A quantum dot of 23 unit cubes in four layers

Layer 1:
· · · · ·
· · · · ·
A · · · ·
B C D · ·
· · · · ·

Layer 2:
· · · · E
· F · · G
H I J K L
M N O · ·
P · · · ·

Layer 3:
· · · · ·
· · · · ·
Q R S · ·
T U V · ·
· · · · ·

Layer 4:
· · · · ·
· · · · ·
W · · · ·
· · · · ·
· · · · ·

Layers are stacked along z, with x to the right and y up the page. Bound the lowest eigenvalue λ of the continuum −∇² in the union of A to W, with ψ = 0 on its surface. Then bound the probabilities of some well-occupied cubes.

Bounds, including those on probabilities, are rounded outwards (lower ones down, upper ones up). Gaps and the probabilities' ranges come from the printed bounds.

Enlarging the dot lowers λ, so the enclosing 5×5×4 box gives λ ≥ π²(1/25 + 1/25 + 1/16) ≥ 1.406. The ball of the same volume 23, with a radius just under 1.7642, lies lower too (Faber–Krahn), so λ ≥ π²/1.7642² ≥ 3.171. Along a wall-to-wall chord of length ℓ, the kinetic energy is at least π²/ℓ² per unit probability. Summed over the axis-parallel chords through a point, 1/ℓ² is 1/25 + 1/16 + 1/9 = 769/3600 in H; 1/9 + 1/9 + 1/9 = 1/3 in M and N; 1/25 + 1/9 + 1/4 = 361/900 in I; 1/16 + 1/9 + 1/4 = 61/144 in Q; 1/9 + 1/9 + 1/4 = 17/36 in B, O, T, U and V; 1/25 + 1/4 + 1/4 = 27/50 in J; and no less in A, C, D, E, F, G, K, L, P, R, S and W. So λ ≥ 769π²/3600 ≥ 2.108.

A plane section, which costs at least its own lowest level (certified separately), can replace two of the chords. Each cube then pays for its section and for the chord normal to it.

normal | sections and their lower bounds | a cheapest cube | λ ≥
x | ABHMPQTW 3.21; CFINRU 4.47; DJOSV 4.69; EGL 10.96; K 19.73 | H: 3.21 + π²/25 | 3.60
y | BCDMNOTUV 2.19; AHIJKLQRSW 3.34; E, F, G, P 19.73 | M: 2.19 + π²/9 | 3.28
z | EFGHIJKLMNOP 3.14; QRSTUV 3.56; ABCD 9.35; W 19.73 | H: 3.14 + π²/16 | 3.75

The inscribed 3×2×2 box HIJMNOQRSTUV gives λ ≤ 11π²/18 ≤ 6.032. A better trial state mixes the normalized ground states of four boxes, each extended by zero: u₁ on HIJMNOQRSTUV (3×2×2, level 6.032), u₂ on BCDMNOTUV (3×1×3, level 12.07), u₃ on ABHMQT (1×2×3, level 13.44) and u₄ on FIN (1×3×1, level 20.84). Where they overlap, (∫uᵢuⱼ, ∫∇uᵢ·∇uⱼ) is (0.486, 2.27) for u₁u₂; (0.290, 1.36) for u₁u₃; (0.348, 1.63) for u₁u₄; (0.214, 1.01) for u₂u₃; (0.183, 0.605) for u₂u₄. These are rounded to the safe side, and ψ = 20u₁ + 2u₂ + u₃ + u₄ has ∫ψ² ≥ 471.988 and ∫|∇ψ|² ≤ 2803.02, so λ ≤ 5.939.

Hersch's method gives each shared face its own number p, and adds p∫ψ² over that face to the energy on one side and −p∫ψ² on the other, which changes nothing in total. Each cube then separates into intervals with these Robin coefficients at their ends (∞ at walls), and λ is at least the lowest cube's level. The table gives each interval's two coefficients and its ground state, with rounded constants and coordinates measured within the cube, and adds up the exact levels, each rounded down.

cube | x ends: ground state | y | z | level ≥
A | (∞, ∞): sin(πx) | (−1, ∞): (1−y) | (∞, −2.2): sinh(2.14z) | 9.86 − 4.58 = 5.28
B | (∞, 0.4): sin(1.79x) | (∞, 1): sin(2.03y) | (∞, −1.6): sinh(1.43z) | 3.20 + 4.11 − 2.04 = 5.27
C | (−0.4, 0.6): sinh(0.194(1−x) + 0.33) | (∞, ∞): sin(πy) | (∞, −2.2): sinh(2.14z) | −0.04 + 9.86 − 4.58 = 5.24
D | (−0.6, ∞): sin(1.05(1−x)) | (∞, ∞): sin(πy) | (∞, −2.4): sinh(2.36z) | 1.10 + 9.86 − 5.56 = 5.40
E | (∞, ∞): sin(πx) | (−3.8, ∞): sinh(3.80(1−y)) | (∞, ∞): sin(πz) | 9.86 − 14.42 + 9.86 = 5.30
F | (∞, ∞): sin(πx) | (−3.8, ∞): sinh(3.80(1−y)) | (∞, ∞): sin(πz) | 9.86 − 14.42 + 9.86 = 5.30
G | (∞, ∞): sin(πx) | (−3.8, 3.8): exp(−3.8y) | (∞, ∞): sin(πz) | 9.86 − 14.44 + 9.86 = 5.28
H | (∞, −0.4): sin(1.26x) | (−0.1, ∞): sin(1.50(1−y)) | (2.2, 0.2): sin(1.22z + 0.51) | 1.59 + 2.26 + 1.49 = 5.34
I | (0.4, 0.8): cos(1.03x − 0.37) | (−0.3, 3.8): sin(1.02(1−y) + 0.26) | (∞, 0.4): sin(1.79z) | 1.06 + 1.04 + 3.20 = 5.30
J | (−0.8, 3.8): sinh(0.141(1−x) + 0.037) | (−0.2, ∞): sin(1.43(1−y)) | (∞, 0.4): sin(1.79z) | −0.03 + 2.05 + 3.20 = 5.22
K | (−3.8, 3.3): cosh(3.80(1−x) + 1.3) | (∞, ∞): sin(πy) | (∞, ∞): sin(πz) | −14.45 + 9.86 + 9.86 = 5.27
L | (−3.3, ∞): sinh(3.29(1−x)) | (∞, 3.8): sin(2.55y) | (∞, ∞): sin(πz) | −10.83 + 6.50 + 9.86 = 5.53
M | (∞, −0.2): sin(1.43x) | (3.8, 0.1): sin(1.31y + 0.33) | (1.6, 0.4): cos(1.23z − 0.92) | 2.05 + 1.72 + 1.51 = 5.28
N | (0.2, 0.6): cos(0.848x − 0.23) | (∞, 0.3): sin(1.74y) | (2.2, 0.2): sin(1.22z + 0.51) | 0.71 + 3.03 + 1.49 = 5.23
O | (−0.6, ∞): sin(1.05(1−x)) | (∞, 0.2): sin(1.69y) | (2.4, 0.1): sin(1.19z + 0.46) | 1.10 + 2.85 + 1.42 = 5.37
P | (∞, ∞): sin(πx) | (∞, −3.8): sinh(3.80y) | (∞, ∞): sin(πz) | 9.86 − 14.42 + 9.86 = 5.30
Q | (∞, −0.5): sin(1.17x) | (0.1, ∞): sin(1.63(1−y)) | (−0.2, 3.8): sin(1.11(1−z) + 0.28) | 1.35 + 2.66 + 1.22 = 5.23
R | (0.5, 0.6): cos(1.00x − 0.46) | (0.1, ∞): sin(1.63(1−y)) | (−0.4, ∞): sin(1.26(1−z)) | 1.00 + 2.66 + 1.59 = 5.25
S | (−0.6, ∞): sin(1.05(1−x)) | (0.1, ∞): sin(1.63(1−y)) | (−0.4, ∞): sin(1.26(1−z)) | 1.10 + 2.66 + 1.59 = 5.35
T | (∞, −0.4): sin(1.26x) | (∞, −0.1): sin(1.50y) | (−0.4, ∞): sin(1.26(1−z)) | 1.59 + 2.26 + 1.59 = 5.44
U | (0.4, 0.7): cos(0.995x − 0.38) | (∞, −0.1): sin(1.50y) | (−0.2, ∞): sin(1.43(1−z)) | 0.99 + 2.26 + 2.05 = 5.30
V | (−0.7, ∞): sin(0.921(1−x)) | (∞, −0.1): sin(1.50y) | (−0.1, ∞): sin(1.50(1−z)) | 0.84 + 2.26 + 2.26 = 5.36
W | (∞, ∞): sin(πx) | (∞, ∞): sin(πy) | (−3.8, ∞): sinh(3.80(1−z)) | 9.86 + 9.86 − 14.42 = 5.30

Hence λ ≥ 5.22, set by J, which beats the planes' 3.75. Subdividing tightens this. Each row below uses the optimal p on its grid for the lower bound, and Rayleigh–Ritz with piecewise triquadratic functions for the upper one. Graded parts grow as 1:3:5 from both ends.

parts per side | numbers p | functions | lower | upper | gap/upper | time
1 | 34 | 73 | 5.30 | 5.69 | 6.9% | 20 ms
2 equal | 412 | 971 | 5.39 | 5.61 | 3.9% | 80 ms
4 equal | 3856 | 9655 | 5.47 | 5.59 | 2.1% | 0.9 s
4 graded | 3856 | 9655 | 5.508 | 5.574 | 1.2% | 1.0 s
6 graded | 13644 | 34883 | 5.536 | 5.570 | 0.61% | 12 s

Add a potential ±v where the ground state has probability P. As a trial state it gives λ(±v) ≤ λ ± vP, so with λ ≤ 5.570, Hersch's lower bounds on λ(+v) and λ(−v) confine P.

place | v | λ(+v) ≥ | λ(−v) ≥ | proved range of P | best trial state
N | 2 | 5.821 | 5.108 | 12.5% to 23.1% | 17.5%
I | 2 | 5.790 | 5.149 | 11.0% to 21.1% | 15.7%
R | 2 | 5.726 | 5.228 | 7.8% to 17.1% | 12.5%